# A lower bound from separate bonds, with squares for the couplings between them: 6 electrons in 5 orbitals of [H₃C···H···SH]⁻ with H1 1.31 Å from C and 1.56 Å from S

The reacting complex [H₃C···H···SH]⁻, with H1 1.31 Å from C and 1.56 Å from S, in a straight line. Bond lengths in Å: C–H4 1.08. We keep 6 electrons in 5 atom-centred combinations of RHF/cc-pVDZ orbitals, and freeze the other 22. They are 1 = sp(C→H4), 2 = s(H4), 3 = s(H1), 4 = sp(S→H1), 5 = sp(C→H1). Only the Coulomb integrals (pp|qq) and the larger exchange integrals (pq|pq) are kept, and the mean field of the others is included in h. Off-diagonal elements of h that are smaller than 20 millihartree are dropped.

H = Σ h_pq E_pq + ½ Σ (pq|rs) (E_pq E_rs − δ_qr E_ps), where E_pq = a†_p↑ a_q↑ + a†_p↓ a_q↓. It is defined by these rounded integrals, in units of 5 millihartree, with h_pq = h_qp and (pq|rs) = (qp|rs) = (rs|pq). Any others are zero.
h11 = −435, h22 = −337, h33 = −403, h44 = −331, h55 = −439, h12 = −80, h13 = −7, h15 = −11, h23 = −9, h25 = −10, h34 = −57, h35 = −63, h45 = 9
(11|11) = 156, (11|22) = 98, (11|33) = 70, (11|44) = 40, (11|55) = 122, (22|22) = 158, (22|33) = 50, (22|44) = 34, (22|55) = 74, (33|33) = 171, (33|44) = 82, (33|55) = 91, (44|44) = 115, (44|55) = 47, (55|55) = 142
(15|15) = 12

Proved bounds are rounded outwards, the gaps between them come from the printed numbers, and a number after “at most” is rounded up. Means, estimates and other approximate numbers below are rounded one at a time, so a list of them can miss its exact total in the last digit, and one that shows as zero may just be small. The bounds and gains that are used to compare choices come from unrounded coefficients, so a proof with rounded ones can differ from them. Choices that are combined are tuned again together, so their gains do not simply add.

The aim is to bound the lowest energy E of 6 electrons from below, while solving nothing larger than two orbitals. Write E12 for E_pq with p = 1 and q = 2, n1 = E11, T12 = E12 + E21, d1 = n1 (n1 − 1)/2 for double occupation, and |X|² = X†X.

An exchange integral K = (pq|pq) contributes −½ K n_p n_q − 2K S_p·S_q + K P_pq to H, where S_p is the spin in orbital p and P_pq = (E_pq² + E_qp²)/2 moves a pair. Between fragments, count its first term as part of the Coulomb repulsion.

## Choosing the fragments

Keep together pairs of orbitals that form bonds in the Hartree–Fock state, and give each fragment the number of electrons that it has there, rounded:
A: orbitals 1 and 2, joined by h12 = −80, with two electrons
B: orbitals 3 and 5, joined by h35 = −63, with two electrons
C: orbital 4, with two electrons
Solving each bond in the mean field of the rest gives occupations near m = (1.1, 0.9, 0.8, 2, 1.2). The potential that these put on each orbital from the other fragments is (275.2, 196.8, 286, 196.6, 288.2). Measure each fragment's excess of electrons Q, and each bond's dipole D, from them:
QA = n1 + n2 − 2, QB = n3 + n5 − 2, QC = n4 − 2
DA = (n1 − n2)/2 − 0.1, DB = (n3 − n5)/2 + 0.2

Then, with the mean field's double counting as the constant,
H = −723.84 + HA + HB + HC + W − 7 T13 − 11 T15 − 9 T23 − 10 T25 − 57 T34 + 9 T45 − 24 S1·S5 + 12 P15
HA = −159.8 n1 − 140.2 n2 + 156 d1 + 158 d2 + 98 n1 n2 − 80 T12
HB = −117 n3 − 150.8 n5 + 171 d3 + 142 d5 + 91 n3 n5 − 63 T35
HC = −134.4 n4 + 115 d4
W = 77.5 QA QB + 37 QA QC − 35 QA DB + 64.5 QB QC + 31 QB DA + 6 QC DA + 35 QC DB − 22 DA DB

## A trial state

Each bond's lowest singlet comes from a 3 × 3 matrix. With the electrons created in the order of their orbitals, up before down, the fragments' states are close to
φA = 46|20⟩ + 50|↑↓⟩ − 50|↓↑⟩ + 38|02⟩, with ⟨HA⟩ ≈ −336.09 and ⟨DA²⟩ ≈ 0.41
φB = 28|20⟩ + 48|↑↓⟩ − 48|↓↑⟩ + 50|02⟩, with ⟨HB⟩ ≈ −279.60 and ⟨DB²⟩ ≈ 0.37
φC = |2⟩, with ⟨HC⟩ ≈ −153.80
From the unrounded means, their product Φ has an energy of about −1493.33. Mixing in a little of what the couplings do to it, in amounts that are tuned numerically with the whole of H, gives
ψ = (1 + 0.06 DA DB + 0.02 E25 + 0.02 E31 + 0.01 E32 + 0.33 E34 + 0.02 E51 + 0.02 E52 − 0.17 E54) Φ
and summing exactly over its determinants shows that E ≤ −1530.15.

## A first bound

Each T lies between −2 and 2, so the hops between fragments contribute at least −206. Each P_pq − 2 S_p·S_q is at least −1, as its two parts act on different occupations, so the exchange contributes at least −12. W has only cross terms, and since 2xy ≥ −x² − y², it becomes a sum of squares once enough of each Q² and D² is added. What is added is subtracted from that fragment's Hamiltonian. The amounts are tuned numerically. A Q² costs nothing so long as the fragment still prefers its own number of electrons, but a D² costs its mean value, so the tuning keeps those small.

Completing squares exactly, with the last Q eliminated, confirms that
W + 97.6 QA² + 84.7 QB² + 45.7 QC² + 13.6 DA² + 23 DB² ≥ 0.
Subtract from each fragment's Hamiltonian all the terms that were added for it to complete squares, and also μQ, with μ = 27, which changes nothing as the Q add up to zero. Its lowest levels with each number of electrons, rounded down, are then these.

| fragment | 0 | 1 | 2 | 3 | 4 |
| --- | --- | --- | --- | --- | --- |
| A | −336.54 | −304.58 | −341.79 | −305.70 | −338.54 |
| B | −285.72 | −262.46 | −288.51 | −250.04 | −252.32 |
| C | −128.80 | −153.10 | −153.80 | none | none |

Adding the lowest of each gives E ≥ −723.84 − 206 − 12 − 341.79 − 288.51 − 153.8 = −1725.94.

The lower bound is at most 195.79 below the upper bound. Evaluating each nonnegative part in ψ shows where that slack lies.

| part | slack |
| --- | --- |
| the bound on the hops | 148.71 |
| the bound on the exchange | 12.00 |
| the quadratic form | 25.98 |
| fragment A, above its lowest level | 0.21 |
| fragment B, above its lowest level | 8.74 |
| fragment C, above its lowest level | 0.15 |

## What to improve

The couplings lower the energy from Φ to ψ by only about 36.82, as they act at second order, while this bound pays for them at first order. The cure is to use squares whose large part gives zero on Φ.

For the hops, it may help to use each bond's bonding and antibonding orbitals, which are nearly full and nearly empty unless the bond is stretched. Name them after the bond, with a star for antibonding. Before normalizing, simple ones are
A = (1, 1) and A* = (1, −1) on orbitals 1 and 2, with ⟨nA*⟩ ≈ 0.02 in φA
B = (3, 4) and B* = (4, −3) on orbitals 3 and 5, with ⟨nB*⟩ ≈ 0.03 in φB
Between the normalized orbitals, the hops are
−(132/√50) T(A, B) − (1/√50) T(A, B*) + (2/√50) T(A*, B) + (11/√50) T(A*, B*) − 27 T(B, 4) − 51 T(B*, 4)

With the best coefficients, better squares would gain this much (computed, not proved).

| better squares for | gain |
| --- | --- |
| the hops as they stand | 89.29 |
| the hops in terms of bonding and antibonding orbitals | 147.75 |
| the exchange | 10.11 |
| the dipoles | 13.73 |

Combined with the exchange and the dipoles, the two ways of treating the hops would gain about 114.42 and 171.48 in all, when tuned together. Treat the hops in terms of bonding and antibonding orbitals, the exchange and the dipoles.

Besides rounding, two things can make a proof fall short: its tuning leaves safety margins, and it doesn't split a coupling between two fragments if either unrounded part would be under a fifth of it.

## Squares for the hops that Pauli's principle blocks

A hop τ T between two nearly full orbitals p and q can hardly act. Summing over spin, |α a_p† − τ a_q†|²/α = τ T_pq + α (2 − n_p) + (τ²/α)(2 − n_q), in which both new terms nearly vanish on Φ. Between two nearly empty orbitals, use |α a_p + τ a_q|²/α in the same way. With α tuned, and rounding up,
−(132/√50) T(A, B) + 42.7(2 − nA) + 8.17(2 − nB) ≥ 0
(11/√50) T(A*, B*) + 0.81 nA* + 3 nB* ≥ 0
−27 T(B, 4) + 53.4(2 − nB) + 13.66(2 − n4) ≥ 0

## Squares for the charge transfer

Let [Q > 0] and [Q < 0] project on too many and too few electrons in the fragment of orbital p. Removing an electron from p either starts from Q > 0 or ends at Q < 0, so, summing over spin,
|α a_p [Q > 0] + τ a_q|²/α + |α′ a_p† [Q < 0] − τ a_q†|²/α′ = τ T_pq + α n_p [Q > 0] + (τ²/α) n_q + α′ (2 − n_p) [Q < 0] + (τ²/α′)(2 − n_q).
The terms with α and α′ act only on ionized fragments, whose levels have room to come down. A hop's coefficient can be split into a part τ for each of its ends, to use the room in both fragments. With tuned values, and rounding up,
−(1/√50) T(A, B*) + 0.06 nA [QA > 0] + 0.38 nB* + 43(2 − nA) [QA < 0] + 0.01(2 − nB*) ≥ 0
(2/√50) T(A*, B) + 2.2 nB [QB > 0] + 0.04 nA* + 53(2 − nB) [QB < 0] + 0.01(2 − nA*) ≥ 0
−51 T(B*, 4) + 94(2 − n4) [QC < 0] + 27.68(2 − nB*) ≥ 0

## Squares for the exchange

The spin S_p of one orbital in a bond turns the bond's singlet into its triplet. So does the anti-Hermitian spin current S_pq − S_qp, where S_pq = ½ a_p† σ a_q with σ the Pauli matrices. A combination Y of the two annihilates the singlet if, apart from its sign, the current's coefficient is the covalent amplitude divided by the sum of the ionic ones. Rounding that gives
Y1 = S1 − 0.6(S12 − S21)

For a spin S_r in another fragment, summing over components, |α Y_p + ½ τ S_r|²/α = τ S_p·S_r + α |Y_p|² + (τ²/4α) S_r², and α can grow until an excited level of p's fragment comes down to its ground state. With tuned values, and rounding up,
−24 S1·S5 + 25.6|Y1|² + 5.63 S5² ≥ 0

Removing a pair from orbital p, with b_p = a_p↓ a_p↑, either starts from Q > 0 in its fragment or ends at Q < −1. With brackets for the projectors on these, and e_p = 1 − n_p + d_p for an empty orbital, the squares |α b_p [Q > 0] + τ b_q|²/α + |α′ b_p† [Q < −1] + τ b_q†|²/α′ give, after rounding up,
12 P15 + 14.7 d1 [QA > 0] + 9.8 d5 + 234 e1 [QA < −1] + 0.62 e5 ≥ 0

## Squares for the dispersion

Give half of each product of two dipoles to each of its bonds. The terms of W with a dipole are then Σ D V, where the fields are
VA = 31 QB + 6 QC − 11 DB
VB = −35 QA + 35 QC − 11 DA
D doesn't vanish on a bond's state φ, but the anti-Hermitian current E_pq − E_qp excites φ in nearly the same way. So R = D + y (E_pq − E_qp) nearly annihilates it, when y minimizes the length of Rφ:
RA = DA − 0.42(E12 − E21), with ⟨|RA|²⟩ ≈ 0.001 in φA
RB = DB − 0.39(E35 − E53), with ⟨|RB|²⟩ ≈ 0.003 in φB
The current drops out of the cross term of the square w |R + V/2w|² = w |R|² + D V + V²/4w, because it commutes with V. That replaces D V by −V²/4w, a polarization energy, and subtracts w |R|² from the bond's Hamiltonian. So w can grow until that brings one of the bond's other levels down to φ. Tuning all the coefficients together gives w = 56.6 for A and w = 70.3 for B. What is left of W is its terms with two Q, which we call W′.

## The improved bound

Completing squares exactly, with the last Q eliminated, confirms that
W′ − VA²/226.4 − VB²/281.2 + 36.7 QA² + 55.6 QB² + 20.2 QC² + 4.2 DA² + DB² ≥ 0.
Subtract from each fragment's Hamiltonian all the terms that were added for it to complete squares, and also μQ, with μ = 109, which changes nothing as the Q add up to zero. Its lowest levels with each number of electrons, rounded down, are then these.

| fragment | 0 | 1 | 2 | 3 | 4 |
| --- | --- | --- | --- | --- | --- |
| A | −334.83 | −262.40 | −339.17 | −338.18 | −275.93 |
| B | −292.40 | −340.65 | −344.23 | −343.21 | −322.82 |
| C | −78.12 | −153.26 | −153.80 | none | none |

Adding the lowest of each gives E ≥ −723.84 − 339.17 − 344.23 − 153.8 = −1561.04.

The lower bound is at most 30.89 below the upper bound. Evaluating each nonnegative part in ψ shows where that slack lies.

| part | slack |
| --- | --- |
| the squares for T(A, B) | 0.95 |
| the squares for T(A, B*) | 0.11 |
| the squares for T(A*, B) | 0.93 |
| the squares for T(A*, B*) | 0.71 |
| the squares for T(B, 4) | 4.89 |
| the squares for T(B*, 4) | 10.44 |
| the squares for S1·S5 | 2.32 |
| the squares for P15 | 3.71 |
| the square with RA | 0.52 |
| the square with RB | 0.65 |
| the quadratic form | 2.64 |
| fragment A, above its lowest level | 0.51 |
| fragment B, above its lowest level | 2.40 |
| fragment C, above its lowest level | 0.11 |

## Result

So −1561.04 ≤ E ≤ −1530.15 is proved for this Hamiltonian. The window is 30.89 wide (about 154 millihartree). Diagonalizing in floating point gives E ≈ −1535.15, which isn't part of the proof.

# The same method for 6 electrons in 5 orbitals of [H₃C···H···SH]⁻ with H1 1.78 Å from C and 1.37 Å from S

The reacting complex [H₃C···H···SH]⁻, with H1 1.78 Å from C and 1.37 Å from S, in a straight line. Bond lengths in Å: C–H4 1.08. We keep 6 electrons in 5 atom-centred combinations of RHF/cc-pVDZ orbitals, and freeze the other 22. They are 1 = sp(C→H4), 2 = s(H4), 3 = s(H1), 4 = sp(S→H1), 5 = sp(C). Only the Coulomb integrals (pp|qq) and the larger exchange integrals (pq|pq) are kept, and the mean field of the others is included in h. Off-diagonal elements of h that are smaller than 20 millihartree are dropped.

H = Σ h_pq E_pq + ½ Σ (pq|rs) (E_pq E_rs − δ_qr E_ps), where E_pq = a†_p↑ a_q↑ + a†_p↓ a_q↓. It is defined by these rounded integrals, in units of 5 millihartree, with h_pq = h_qp and (pq|rs) = (qp|rs) = (rs|pq). Any others are zero.
h11 = −412, h22 = −326, h33 = −376, h44 = −321, h55 = −406, h12 = −81, h15 = −11, h23 = −5, h25 = −10, h34 = −67, h35 = −34, h45 = 10
(11|11) = 156, (11|22) = 98, (11|33) = 56, (11|44) = 37, (11|55) = 112, (22|22) = 157, (22|33) = 43, (22|44) = 31, (22|55) = 71, (33|33) = 163, (33|44) = 88, (33|55) = 73, (44|44) = 121, (44|55) = 43, (55|55) = 123
(15|15) = 11

The aim is to bound the lowest energy E of 6 electrons from below, while solving nothing larger than two orbitals.

## Choosing the fragments

Keep together pairs of orbitals that form bonds in the Hartree–Fock state, and give each fragment the number of electrons that it has there, rounded:
A: orbitals 1 and 2, joined by h12 = −81, with two electrons
B: orbitals 3 and 4, joined by h34 = −67, with two electrons
C: orbital 5, with two electrons
Solving each bond in the mean field of the rest gives occupations near m = (1, 1, 0.7, 1.3, 2). The potential that these put on each orbital from the other fragments is (300.3, 212.4, 245, 154, 284.5). Measure each fragment's excess of electrons Q, and each bond's dipole D, from them:
QA = n1 + n2 − 2, QB = n3 + n4 − 2, QC = n5 − 2
DA = (n1 − n2)/2, DB = (n3 − n4)/2 + 0.3

Then, with the mean field's double counting as the constant,
H = −726.7 + HA + HB + HC + W − 11 T15 − 5 T23 − 10 T25 − 34 T35 + 10 T45 − 22 S1·S5 + 11 P15
HA = −111.7 n1 − 113.6 n2 + 156 d1 + 157 d2 + 98 n1 n2 − 81 T12
HB = −131 n3 − 167 n4 + 163 d3 + 121 d4 + 88 n3 n4 − 67 T34
HC = −121.5 n5 + 123 d5
W = 41.75 QA QB + 88.75 QA QC + 15.5 QA DB + 58 QB QC + 9.5 QB DA + 35.5 QC DA + 30 QC DB + 7 DA DB

## A trial state

Each bond's lowest singlet comes from a 3 × 3 matrix. With the electrons created in the order of their orbitals, up before down, the fragments' states are close to
φA = 41|20⟩ + 50|↑↓⟩ − 50|↓↑⟩ + 42|02⟩, with ⟨HA⟩ ≈ −262.67 and ⟨DA²⟩ ≈ 0.41
φB = 25|20⟩ + 43|↑↓⟩ − 43|↓↑⟩ + 50|02⟩, with ⟨HB⟩ ≈ −327.61 and ⟨DB²⟩ ≈ 0.38
φC = |2⟩, with ⟨HC⟩ ≈ −120.00
From the unrounded means, their product Φ has an energy of about −1436.98. Mixing in a little of what the couplings do to it, in amounts that are tuned numerically with the whole of H, gives
ψ = (1 + 0.02 E15 + 0.02 E25 + 0.3 E35 − 0.24 E45) Φ
and summing exactly over its determinants shows that E ≤ −1462.69.

## A first bound

Each T lies between −2 and 2, so the hops between fragments contribute at least −140. Each P_pq − 2 S_p·S_q is at least −1, as its two parts act on different occupations, so the exchange contributes at least −11.

Completing squares exactly, with the last Q eliminated, confirms that
W + 86.7 QA² + 36.4 QB² + 71.7 QC² + 6.7 DA² + 5.3 DB² ≥ 0.
Subtract from each fragment's Hamiltonian all the terms that were added for it to complete squares, and also μQ, with μ = 85, which changes nothing as the Q add up to zero. Its lowest levels with each number of electrons, rounded down, are then these.

| fragment | 0 | 1 | 2 | 3 | 4 |
| --- | --- | --- | --- | --- | --- |
| A | −176.80 | −197.04 | −265.47 | −239.83 | −262.40 |
| B | 23.92 | −171.19 | −329.68 | −328.94 | −276.08 |
| C | −116.80 | −108.20 | −120.00 | none | none |

Adding the lowest of each gives E ≥ −726.7 − 140 − 11 − 265.47 − 329.68 − 120 = −1592.85.

The lower bound is at most 130.16 below the upper bound.

| part | slack |
| --- | --- |
| the bound on the hops | 100.85 |
| the bound on the exchange | 11.00 |
| the quadratic form | 14.93 |
| fragment A, above its lowest level | 0.07 |
| fragment B, above its lowest level | 0.62 |
| fragment C, above its lowest level | 2.67 |
| rounding of the total and of the rows above | 0.02 |

## What to improve

The couplings lower the energy from Φ to ψ by only about 25.71, as they act at second order, while this bound pays for them at first order.

For the hops, it may help to use each bond's bonding and antibonding orbitals, which are nearly full and nearly empty unless the bond is stretched. Before normalizing, simple ones are
A = (1, 1) and A* = (1, −1) on orbitals 1 and 2, with ⟨nA*⟩ ≈ 0.02 in φA
B = (3, 4) and B* = (4, −3) on orbitals 3 and 4, with ⟨nB*⟩ ≈ 0.02 in φB
Between the normalized orbitals, the hops are
−(15/√50) T(A, B) − (20/√50) T(A, B*) + (15/√50) T(A*, B) + (20/√50) T(A*, B*) − (21/√2) T(A, 5) − (1/√2) T(A*, 5) − 12.4 T(B, 5) − 33.2 T(B*, 5)

With the best coefficients, better squares would gain this much (computed, not proved).

| better squares for | gain |
| --- | --- |
| the hops as they stand | 61.25 |
| the hops in terms of bonding and antibonding orbitals | 86.49 |
| the exchange | 9.04 |
| the dipoles | 4.40 |

Combined with the exchange and the dipoles, the two ways of treating the hops would gain about 91.34 and 112.69 in all, when tuned together. Treat the hops in terms of bonding and antibonding orbitals, the exchange and the dipoles.

## Squares for the hops that Pauli's principle blocks

With α tuned, and rounding up,
−(15/√50) T(A, B) + 1.67(2 − nA) + 2.7(2 − nB) ≥ 0
(20/√50) T(A*, B*) + 5.4 nA* + 1.49 nB* ≥ 0
−(21/√2) T(A, 5) + 38.5(2 − nA) + 5.73(2 − n5) ≥ 0
−12.4 T(B, 5) + 41(2 − nB) + 3.76(2 − n5) ≥ 0

## Squares for the charge transfer

With tuned values, and rounding up,
−(20/√50) T(A, B*) + 5.6 nA [QA > 0] + 1.43 nB* + 51(2 − nA) [QA < 0] + 0.16(2 − nB*) ≥ 0
(15/√50) T(A*, B) + 11 nA* [QA > 0] + 0.41 nB + 7.7(2 − nA*) [QA < 0] + 0.59(2 − nB) ≥ 0
−(1/√2) T(A*, 5) + 3.4 nA* [QA > 0] + 0.15 n5 + 8.5(2 − nA*) [QA < 0] + 0.06(2 − n5) ≥ 0
−7.6 T(B*, 5) + 13.8 nB* [QB > 0] + 4.19 n5 + 83(2 − nB*) [QB < 0] + 0.7(2 − n5) ≥ 0
−25.6 T(B*, 5) + 44.7(2 − n5) [QC < 0] + 14.67(2 − nB*) ≥ 0

## Squares for the exchange

The spin S_p of one orbital in a bond turns the bond's singlet into its triplet. So does the anti-Hermitian spin current S_pq − S_qp, where S_pq = ½ a_p† σ a_q with σ the Pauli matrices. A combination Y of the two annihilates the singlet if, apart from its sign, the current's coefficient is the covalent amplitude divided by the sum of the ionic ones. Rounding that gives
Y1 = S1 − 0.6(S12 − S21)

The spin of a filled or empty orbital gives zero on Φ as it is, so there Y_p = S_p. With tuned values, and rounding up,
−22 S1·S5 + 30.2|Y1|² + 4.01 S5² ≥ 0

Removing a pair from orbital p, with b_p = a_p↓ a_p↑, either starts from Q > 0 in its fragment or ends at Q < −1. With brackets for the projectors on these, and e_p = 1 − n_p + d_p for an empty orbital, the squares |α b_p [Q > 0] + τ b_q|²/α + |α′ b_p† [Q < −1] + τ b_q†|²/α′ give
4 P15 + 19 d1 [QA > 0] + 0.85 d5 + 119 e1 [QA < −1] + 0.14 e5 ≥ 0
7 P15 + 11.6 e5 [QC < −1] + 4.23 e1 ≥ 0

## Squares for the dispersion

The terms of W with a dipole are then Σ D V, where the fields are
VA = 9.5 QB + 35.5 QC + 3.5 DB
VB = 15.5 QA + 30 QC + 3.5 DA
D doesn't vanish on a bond's state φ, but the anti-Hermitian current E_pq − E_qp excites φ in nearly the same way. So R = D + y (E_pq − E_qp) nearly annihilates it, when y minimizes the length of Rφ:
RA = DA − 0.41(E12 − E21), with ⟨|RA|²⟩ ≈ 0.000 in φA
RB = DB − 0.4(E34 − E43), with ⟨|RB|²⟩ ≈ 0.003 in φB
Tuning all the coefficients together gives w = 74.3 for A and w = 76.6 for B.

## The improved bound

Completing squares exactly, with the last Q eliminated, confirms that
W′ − VA²/297.2 − VB²/306.4 + 36.7 QA² + 6.3 QB² + 57.5 QC² + 0.5 DA² + 0.6 DB² ≥ 0.
Subtract from each fragment's Hamiltonian all the terms that were added for it to complete squares, and also μQ, with μ = 113, which changes nothing as the Q add up to zero. Its lowest levels with each number of electrons, rounded down, are then these.

| fragment | 0 | 1 | 2 | 3 | 4 |
| --- | --- | --- | --- | --- | --- |
| A | −258.77 | −261.77 | −265.17 | −263.53 | −188.20 |
| B | −90.39 | −356.54 | −359.61 | −359.27 | −252.41 |
| C | −125.64 | −128.30 | −129.53 | none | none |

Adding the lowest of each gives E ≥ −726.7 − 265.17 − 359.61 − 129.53 = −1481.01.

The lower bound is at most 18.32 below the upper bound.

| part | slack |
| --- | --- |
| the squares for T(A, B) | 0.06 |
| the squares for T(A, B*) | 0.62 |
| the squares for T(A*, B) | 0.82 |
| the squares for T(A*, B*) | 0.45 |
| the squares for T(A, 5) | 1.95 |
| the squares for T(A*, 5) | 0.28 |
| the squares for T(B, 5) | 1.35 |
| the squares for T(B*, 5) | 7.53 |
| the squares for S1·S5 | 0.68 |
| the squares for P15 | 1.54 |
| the square with RA | 0.58 |
| the square with RB | 0.33 |
| the quadratic form | 0.54 |
| fragment A, above its lowest level | 0.62 |
| fragment B, above its lowest level | 0.68 |
| fragment C, above its lowest level | 0.28 |
| rounding of the total and of the rows above | 0.01 |

## Result

So −1481.01 ≤ E ≤ −1462.69 is proved for this Hamiltonian. The window is 18.32 wide (about 92 millihartree). Diagonalizing in floating point gives E ≈ −1465.68, which isn't part of the proof.

# The same method for 6 electrons in 5 orbitals of [H₃C···H···SH]⁻ with H1 2.37 Å from C and 1.33 Å from S

The reacting complex [H₃C···H···SH]⁻, with H1 2.37 Å from C and 1.33 Å from S, in a straight line. Bond lengths in Å: C–H4 1.08. We keep 6 electrons in 5 atom-centred combinations of RHF/cc-pVDZ orbitals, and freeze the other 22. They are 1 = sp(C→H4), 2 = s(H4), 3 = s(H1), 4 = sp(S→H1), 5 = sp(C). Only the Coulomb integrals (pp|qq) and the larger exchange integrals (pq|pq) are kept, and the mean field of the others is included in h. Off-diagonal elements of h that are smaller than 20 millihartree are dropped.

H = Σ h_pq E_pq + ½ Σ (pq|rs) (E_pq E_rs − δ_qr E_ps), where E_pq = a†_p↑ a_q↑ + a†_p↓ a_q↓. It is defined by these rounded integrals, in units of 5 millihartree, with h_pq = h_qp and (pq|rs) = (qp|rs) = (rs|pq). Any others are zero.
h11 = −390, h22 = −313, h33 = −337, h44 = −298, h55 = −372, h12 = −81, h15 = −10, h25 = −9, h34 = −67, h35 = −18, h45 = 9
(11|11) = 157, (11|22) = 98, (11|33) = 44, (11|44) = 31, (11|55) = 106, (22|22) = 156, (22|33) = 36, (22|44) = 27, (22|55) = 68, (33|33) = 158, (33|44) = 88, (33|55) = 57, (44|44) = 122, (44|55) = 37, (55|55) = 111
(15|15) = 10

The aim is to bound the lowest energy E of 6 electrons from below, while solving nothing larger than two orbitals.

## Choosing the fragments

Keep together pairs of orbitals that form bonds in the Hartree–Fock state, and give each fragment the number of electrons that it has there, rounded:
A: orbitals 1 and 2, joined by h12 = −81, with two electrons
B: orbitals 3 and 4, joined by h34 = −67, with two electrons
C: orbital 5, with two electrons
Solving each bond in the mean field of the rest gives occupations near m = (1, 1, 0.8, 1.2, 2). The potential that these put on each orbital from the other fragments is (274.4, 197.2, 194, 132, 259). Measure each fragment's excess of electrons Q, and each bond's dipole D, from them:
QA = n1 + n2 − 2, QB = n3 + n4 − 2, QC = n5 − 2
DA = (n1 − n2)/2, DB = (n3 − n4)/2 + 0.2

Then, with the mean field's double counting as the constant,
H = −651.6 + HA + HB + HC + W − 10 T15 − 9 T25 − 18 T35 + 9 T45 − 20 S1·S5 + 10 P15
HA = −115.6 n1 − 115.8 n2 + 157 d1 + 156 d2 + 98 n1 n2 − 81 T12
HB = −143 n3 − 166 n4 + 158 d3 + 122 d4 + 88 n3 n4 − 67 T34
HC = −113 n5 + 111 d5
W = 34.5 QA QB + 84.5 QA QC + 11 QA DB + 47 QB QC + 6 QB DA + 33 QC DA + 20 QC DB + 4 DA DB

## A trial state

Each bond's lowest singlet comes from a 3 × 3 matrix. With the electrons created in the order of their orbitals, up before down, the fragments' states are close to
φA = 42|20⟩ + 50|↑↓⟩ − 50|↓↑⟩ + 42|02⟩, with ⟨HA⟩ ≈ −268.77 and ⟨DA²⟩ ≈ 0.41
φB = 30|20⟩ + 47|↑↓⟩ − 47|↓↑⟩ + 50|02⟩, with ⟨HB⟩ ≈ −335.67 and ⟨DB²⟩ ≈ 0.39
φC = |2⟩, with ⟨HC⟩ ≈ −115.00
From the unrounded means, their product Φ has an energy of about −1371.04. Mixing in a little of what the couplings do to it, in amounts that are tuned numerically with the whole of H, gives
ψ = (1 + 0.02 E15 + 0.01 E25 + 0.18 E35 − 0.17 E45) Φ
and summing exactly over its determinants shows that E ≤ −1380.72.

## A first bound

Each T lies between −2 and 2, so the hops between fragments contribute at least −92. Each P_pq − 2 S_p·S_q is at least −1, as its two parts act on different occupations, so the exchange contributes at least −10.

Completing squares exactly, with the last Q eliminated, confirms that
W + 84.9 QA² + 29.2 QB² + 70.7 QC² + 6 DA² + 2.6 DB² ≥ 0.
Subtract from each fragment's Hamiltonian all the terms that were added for it to complete squares, and also μQ, with μ = 85, which changes nothing as the Q add up to zero. Its lowest levels with each number of electrons, rounded down, are then these.

| fragment | 0 | 1 | 2 | 3 | 4 |
| --- | --- | --- | --- | --- | --- |
| A | −169.60 | −198.11 | −271.27 | −247.01 | −267.40 |
| B | 53.09 | −167.35 | −336.71 | −335.46 | −272.91 |
| C | −112.80 | −98.70 | −115.00 | none | none |

Adding the lowest of each gives E ≥ −651.6 − 92 − 10 − 271.27 − 336.71 − 115 = −1476.58.

The lower bound is at most 95.86 below the upper bound.

| part | slack |
| --- | --- |
| the bound on the hops | 74.81 |
| the bound on the exchange | 10.00 |
| the quadratic form | 8.98 |
| fragment A, above its lowest level | 0.02 |
| fragment B, above its lowest level | 0.29 |
| fragment C, above its lowest level | 1.76 |

## What to improve

The couplings lower the energy from Φ to ψ by only about 9.68, as they act at second order, while this bound pays for them at first order.

For the hops, it may help to use each bond's bonding and antibonding orbitals, which are nearly full and nearly empty unless the bond is stretched. Before normalizing, simple ones are
A = (1, 1) and A* = (1, −1) on orbitals 1 and 2, with ⟨nA*⟩ ≈ 0.02 in φA
B = (3, 4) and B* = (4, −3) on orbitals 3 and 4, with ⟨nB*⟩ ≈ 0.02 in φB
Between the normalized orbitals, the hops are
−(19/√2) T(A, 5) − (1/√2) T(A*, 5) − 3.6 T(B, 5) − 19.8 T(B*, 5)

With the best coefficients, better squares would gain this much (computed, not proved).

| better squares for | gain |
| --- | --- |
| the hops as they stand | 52.69 |
| the hops in terms of bonding and antibonding orbitals | 69.33 |
| the exchange | 8.53 |
| the dipoles | 3.26 |

Combined with the exchange and the dipoles, the two ways of treating the hops would gain about 77.17 and 90.65 in all, when tuned together. Treat the hops in terms of bonding and antibonding orbitals, the exchange and the dipoles.

## Squares for the hops that Pauli's principle blocks

With α tuned, and rounding up,
−(19/√2) T(A, 5) + 27.3(2 − nA) + 6.62(2 − n5) ≥ 0
−3.6 T(B, 5) + 10(2 − nB) + 1.3(2 − n5) ≥ 0

## Squares for the charge transfer

With tuned values, and rounding up,
−(1/√2) T(A*, 5) + 9.6 nA* [QA > 0] + 0.06 n5 + 36(2 − nA*) [QA < 0] + 0.02(2 − n5) ≥ 0
−5.6 T(B*, 5) + 17 nB* [QB > 0] + 1.85 n5 + 100(2 − nB*) [QB < 0] + 0.32(2 − n5) ≥ 0
−14.2 T(B*, 5) + 43.3(2 − n5) [QC < 0] + 4.66(2 − nB*) ≥ 0

## Squares for the exchange

The spin S_p of one orbital in a bond turns the bond's singlet into its triplet. So does the anti-Hermitian spin current S_pq − S_qp, where S_pq = ½ a_p† σ a_q with σ the Pauli matrices. A combination Y of the two annihilates the singlet if, apart from its sign, the current's coefficient is the covalent amplitude divided by the sum of the ionic ones. Rounding that gives
Y1 = S1 − 0.6(S12 − S21)

With tuned values, and rounding up,
−20 S1·S5 + 35|Y1|² + 2.86 S5² ≥ 0

Removing a pair from orbital p, with b_p = a_p↓ a_p↑, either starts from Q > 0 in its fragment or ends at Q < −1. With brackets for the projectors on these, and e_p = 1 − n_p + d_p for an empty orbital, the squares |α b_p [Q > 0] + τ b_q|²/α + |α′ b_p† [Q < −1] + τ b_q†|²/α′ give
5 P15 + 53 d1 [QA > 0] + 0.48 d5 + 167 e1 [QA < −1] + 0.15 e5 ≥ 0
5 P15 + 11 e5 [QC < −1] + 2.28 e1 ≥ 0

## Squares for the dispersion

The terms of W with a dipole are then Σ D V, where the fields are
VA = 6 QB + 33 QC + 2 DB
VB = 11 QA + 20 QC + 2 DA
D doesn't vanish on a bond's state φ, but the anti-Hermitian current E_pq − E_qp excites φ in nearly the same way. So R = D + y (E_pq − E_qp) nearly annihilates it, when y minimizes the length of Rφ:
RA = DA − 0.42(E12 − E21), with ⟨|RA|²⟩ ≈ 0.000 in φA
RB = DB − 0.41(E34 − E43), with ⟨|RB|²⟩ ≈ 0.001 in φB
Tuning all the coefficients together gives w = 78.7 for A and w = 78.1 for B.

## The improved bound

Completing squares exactly, with the last Q eliminated, confirms that
W′ − VA²/314.8 − VB²/312.4 + 43 QA² + 0.2 QB² + 51.1 QC² + 0.2 DA² + 0.2 DB² ≥ 0.
Subtract from each fragment's Hamiltonian all the terms that were added for it to complete squares, and also μQ, with μ = 101, which changes nothing as the Q add up to zero. Its lowest levels with each number of electrons, rounded down, are then these.

| fragment | 0 | 1 | 2 | 3 | 4 |
| --- | --- | --- | --- | --- | --- |
| A | −265.88 | −248.41 | −270.05 | −268.10 | −204.00 |
| B | −31.26 | −342.46 | −345.33 | −343.89 | −225.94 |
| C | −116.67 | −118.72 | −119.30 | none | none |

Adding the lowest of each gives E ≥ −651.6 − 270.05 − 345.33 − 119.3 = −1386.28.

The lower bound is at most 5.56 below the upper bound.

| part | slack |
| --- | --- |
| the squares for T(A, 5) | 1.12 |
| the squares for T(A*, 5) | 0.10 |
| the squares for T(B, 5) | 0.43 |
| the squares for T(B*, 5) | 1.50 |
| the squares for S1·S5 | 0.23 |
| the squares for P15 | 0.90 |
| the square with RA | 0.25 |
| the square with RB | 0.17 |
| the quadratic form | 0.23 |
| fragment A, above its lowest level | 0.32 |
| fragment B, above its lowest level | 0.25 |
| fragment C, above its lowest level | 0.06 |

## Result

So −1386.28 ≤ E ≤ −1380.72 is proved for this Hamiltonian. The window is 5.56 wide (about 28 millihartree). Diagonalizing in floating point gives E ≈ −1381.42, which isn't part of the proof.